A two-dimensional donor in a disc with a magnetic field and a Robin wall: Temple and Lehmann bounds

In effective atomic units, H = ½(−i∇ + A)² − 1/r acts in the 2D continuum region r < 2, with ∂ψ/∂r = −2ψ at r = 2. The vector potential A_φ = r describes a uniform field B = 2. States go as e^(imφ). Enclose E, the second level with m = 0. Levels are counted within that sector.

Bounds, including intermediate ones, are rounded outwards (lower ones down, upper ones up). Gaps and percentages come from the printed numbers.

If E < ρ ≤ E₃, the third level, then (H − E)(H − ρ) ≥ 0. That gives Temple's E ≥ ⟨H⟩ − variance/(ρ − ⟨H⟩) whenever ⟨H⟩ < ρ. Here ½(m/r + A_φ)² = ½r². A polynomial with two nodes whose local energy Hψ/ψ is proved to exceed 5.66 shows that E₃ does too. Rounding down, take ρ = 5.6.

Put r = 2x and write the radial function as f(x). On 0 < x < 1,
  Hf = [−x f″ − f′ − (4 − 16x³)f]/(8x).
The measure is x dx, and f needs f′(1) = −4f(1). In two dimensions ⟨H²⟩ diverges without the cusp f′(0) = −4f(0), so that is imposed too. The first three basis functions are
  f₁ = 3 − 12x + 8x²,  Hf₁ = 2 − 4x + 6x² − 24x³ + 16x⁴
  f₂ = 7x² − 6x³,  Hf₂ = −7/2 + (13/4)x + 3x² + 14x⁴ − 12x⁵
  f₃ = 8x³ − 7x⁴,  Hf₃ = −9x + 10x² + (7/2)x³ + 16x⁵ − 14x⁶
i, j | ⟨fᵢ, fⱼ⟩ | ⟨fᵢ, Hfⱼ⟩ | ⟨Hfᵢ, Hfⱼ⟩
1, 1 | 23/30 | 101/70 | 118/35
1, 2 | −283/420 | −55/42 | −787/231
2, 2 | 2/3 | 913/840 | 8033/2112
1, 3 | −39/70 | −295/252 | −12323/3465
2, 3 | 13/24 | 5827/5544 | 41705/10296
3, 3 | 41/90 | 14683/13860 | 960859/205920

The 2×2 secular equation 10071ε² − 5373ε − 25861 = 0 has roots −1.3577 and 1.8913 (rounded up), so E ≤ 1.8913. Lehmann's vector, which maximizes the Temple bound, is near
  f = 7f₁ + f₂ = 21 − 84x + 63x² − 6x³,
  Hf = 21/2 − (99/4)x + 45x² − 168x³ + 126x⁴ − 12x⁵,
with ⟨H⟩ = 1663/896 ≈ 1.856 and variance 0.7672. Subtracting 0.7672/3.744 ≈ 0.205 gives E ≥ 1.651.
The 3×3 secular equation ε³ − 6.24493ε² − 3.92985ε + 19.8307 ≈ 0 has roots −1.8293, 1.7010 and 6.3734 (rounded up), so E ≤ 1.7010. Lehmann's vector is near
  f = 3f₁ − f₂ + 2f₃ = 9 − 36x + 17x² + 22x³ − 14x⁴,
  Hf = 19/2 − (133/4)x + 35x² − 65x³ + 34x⁴ + 44x⁵ − 28x⁶,
with ⟨H⟩ = 19947/11540 ≈ 1.7285 and variance 0.1509. Subtracting 0.1509/3.872 ≈ 0.0390 gives E ≥ 1.6895.

More polynomials close the gap, which is given relative to Δ = E₃ − E ≈ 3.97:
functions | Ritz upper | Temple with Ritz's vector | Lehmann lower | gap/Δ | seconds
2 | 1.90 | 1.61 | 1.65 | 0.063 | 0.003
3 | 1.701 | 1.668 | 1.690 | 0.0028 | 0.005
4 | 1.69114 | 1.69076 | 1.69084 | 7.6e-5 | 0.005
5 | 1.69110 | 1.69081 | 1.69095 | 3.8e-5 | 0.007
7 | 1.69106995 | 1.69106922 | 1.69106936 | 1.5e-7 | 0.01
9 | 1.69106991276 | 1.69106991205 | 1.69106991222 | 1.4e-10 | 0.01

At ρ = 5.6, raising the lower bound from 1.690 to 1.69106991222 closes 9.7% of the 3-function gap.

Local-energy bounds on the lowest level at five values of m:
m | lower | upper
1 | 2.0567 | 2.0568
0 | −1.8377 | −1.8376
−1 | 0.0567 | 0.0568
−2 | 0.5062 | 0.5063
−3 | 1.0233 | 1.0234
So E lies above the lowest levels of m = 0, −1, −2 and −3, and below every level of m = 1.